Glauber dynamics of the Ising model with mixed couplings in a field on the square bilayer

Every site of the square bilayer (each site has 4 in-plane bonds and 1 interlayer bond) has a spin + or −. A configuration's weight has a factor 5/4 per in-plane bond with equal spins, 1/3 per interlayer bond with equal spins and 3 per +. At rate 1 each site is redrawn given the rest. Bound the generator's least nonzero decay rate Δ, for all large periodic systems whose sides are multiples of 6 cells.

All bounds and ranges are rounded outwards (lower limits down, upper ones up). The percentage width comes from the printed bounds.

Dobrushin's bound. A one-site difference between two coupled copies heals at rate 1. It spreads to a neighbour no faster than its influence, the total variation by which it changes that neighbour's law. So Δ ≥ 1 − Σ influence. Throughout, outside neighbours are treated as independent, even if shared or adjacent, which only adds cases. A site's law, as one neighbour (the partner) changes, with one row for each value of its odds:
other neighbours | odds +:− without the partner | P(+) if the partner is +, − | influence (decimals rounded up)
in-plane bond:
in-plane +++, interlayer + | 125:64 | 625/881, 25/41 | 0.0997
in-plane +++, interlayer − | 1125:64 | 5625/5881, 225/241 | 0.0229
in-plane ++−, interlayer + | 5:4 | 25/41, 1/2 | 9/82
in-plane ++−, interlayer − | 45:4 | 225/241, 9/10 | 81/2410
in-plane +−−, interlayer + | 4:5 | 1/2, 16/41 | 9/82
in-plane +−−, interlayer − | 36:5 | 9/10, 144/169 | 81/1690
in-plane −−−, interlayer + | 64:125 | 16/41, 256/881 | 0.0997
in-plane −−−, interlayer − | 576:125 | 144/169, 2304/2929 | 0.0655
interlayer bond:
in-plane ++++ | 1875:256 | 625/881, 5625/5881 | 0.2471
in-plane +++− | 75:16 | 25/41, 225/241 | 3200/9881
in-plane ++−− | 3:1 | 1/2, 9/10 | 2/5
in-plane +−−− | 48:25 | 16/41, 144/169 | 3200/6929
in-plane −−−− | 768:625 | 256/881, 2304/2929 | 0.4961
With the largest influences rounded up, 1 − (4·9/82 + 1·0.4961) gives Δ ≥ 0.0648.

Pairs. Minus the generator is a sum H of projectors hₓ = 1 − (conditional average over site x), which commute unless adjacent, so H² ≥ H + Σ{h,h′} over bonds. Also {h,h′} ≥ −c(h + h′), with c the two sites' maximal correlation given the rest. The largest distinct values:
bond | their odds without each other | joint weights | c²
in-plane | 5:4, 5:4 | [[25,16], [16,16]] | 144²/(41·32·41·32) = 81/6724
interlayer | 768:625, 768:625 | [[589824,1440000], [1440000,390625]] | 0.2461
So the largest c on each bond equals the largest influence, and this gains nothing on Dobrushin.

The coefficient of h may depend on the other sites, which h leaves alone. An exact check shows {h,h′} + ah + a′h′ ≥ 0 with these a, listed by the site's odds without its partner, for partner +, −:
in-plane bond: 125:64 → 0.139, 0.056; 1125:64 → 0.072, −0.004; 576:125 → 0.072, 0.042; 5:4 → 0.145, 0.073; 45:4 → 0.065, 0.01; 36:5 → 0.051, 0.031; 64:125 → 0.137, 0.095; 4:5 → 0.146, 0.083
interlayer bond: 1875:256 → 0.232, 0.498; 75:16 → 0.295, 0.597; 768:625 → 0.407, 0.618; 3:1 → 0.348, 0.664; 48:25 → 0.402, 0.622
Over its bonds, a site's a add up, for example, to 4·0.139 + 0.232 = 0.788 amid in-plane ++++, interlayer +; 0.056 + 3·0.145 + 0.295 = 0.786 amid in-plane +++−, interlayer +; 2·0.073 + 2·0.146 + 0.348 = 0.786 amid in-plane ++−−, interlayer +; −0.004 + 3·0.065 + 0.597 = 0.788 amid in-plane +++−, interlayer −; 2·0.01 + 2·0.051 + 0.664 = 0.786 amid in-plane ++−−, interlayer −; 0.137 + 3·0.083 + 0.402 = 0.788 amid in-plane +−−−, interlayer +; 0.072 + 3·0.031 + 0.622 = 0.787 amid in-plane +−−−, interlayer −. The largest possible sum is 0.788, so Δ ≥ 0.212.

Clusters. A semidefinite program shares the products in H² among the bonds and the connected sets of k sites, so that each set's Σb{h,h′} + Σah is ≥ 0 for every boundary. Then Δ ≥ 1 − Σa, summed over the sets that contain a site.
k | shapes | boundary cases | Δ ≥ (each a constant) | Δ ≥ (each a depends on the neighbours) | unknowns in the latter | seconds
2 | 2 | 51 | 0.0649 | 0.216 | 26 | 0.06
3 | 2 | 427 | 0.130 | 0.274 | 107 | 0.9
4 | 7 | 4042 | 0.183 | 0.298 | 299 | 79
Without the positive products of non-neighbours, k = 4 gives 0.298.

Upper bound. Δ ≤ ⟨H²⟩/⟨H⟩ for any test function. Take Σεₓuₓ, with u = 1, −1 on +, − and ε changing sign across interlayer bonds only. With dₓ = hₓuₓ, the ratio is 1 + 2Σ_bonds Re(ε*ε′)⟨dd′⟩/Σ_sites |ε|²⟨d²⟩. Each average lies between its extremes over all boundary conditions of a surrounding patch:
patch | ⟨d²⟩ | ⟨dd′⟩ in-plane | ⟨dd′⟩ interlayer | Δ ≤
10 sites (0.03 s) | 0.51 to 0.835 | −0.0807 to −0.028 | 0.228 to 0.268 | 0.593
14 sites (0.07 s) | 0.601 to 0.8 | −0.0768 to −0.0378 | 0.232 to 0.261 | 0.521
20 sites (1 s) | 0.631 to 0.78 | −0.0708 to −0.0491 | 0.236 to 0.252 | 0.446
Per cell, the last is 1 + (−8·0.0491 − 2·0.236)/(2·0.78). So 0.298 ≤ Δ ≤ 0.446, a width of 33% of the upper bound.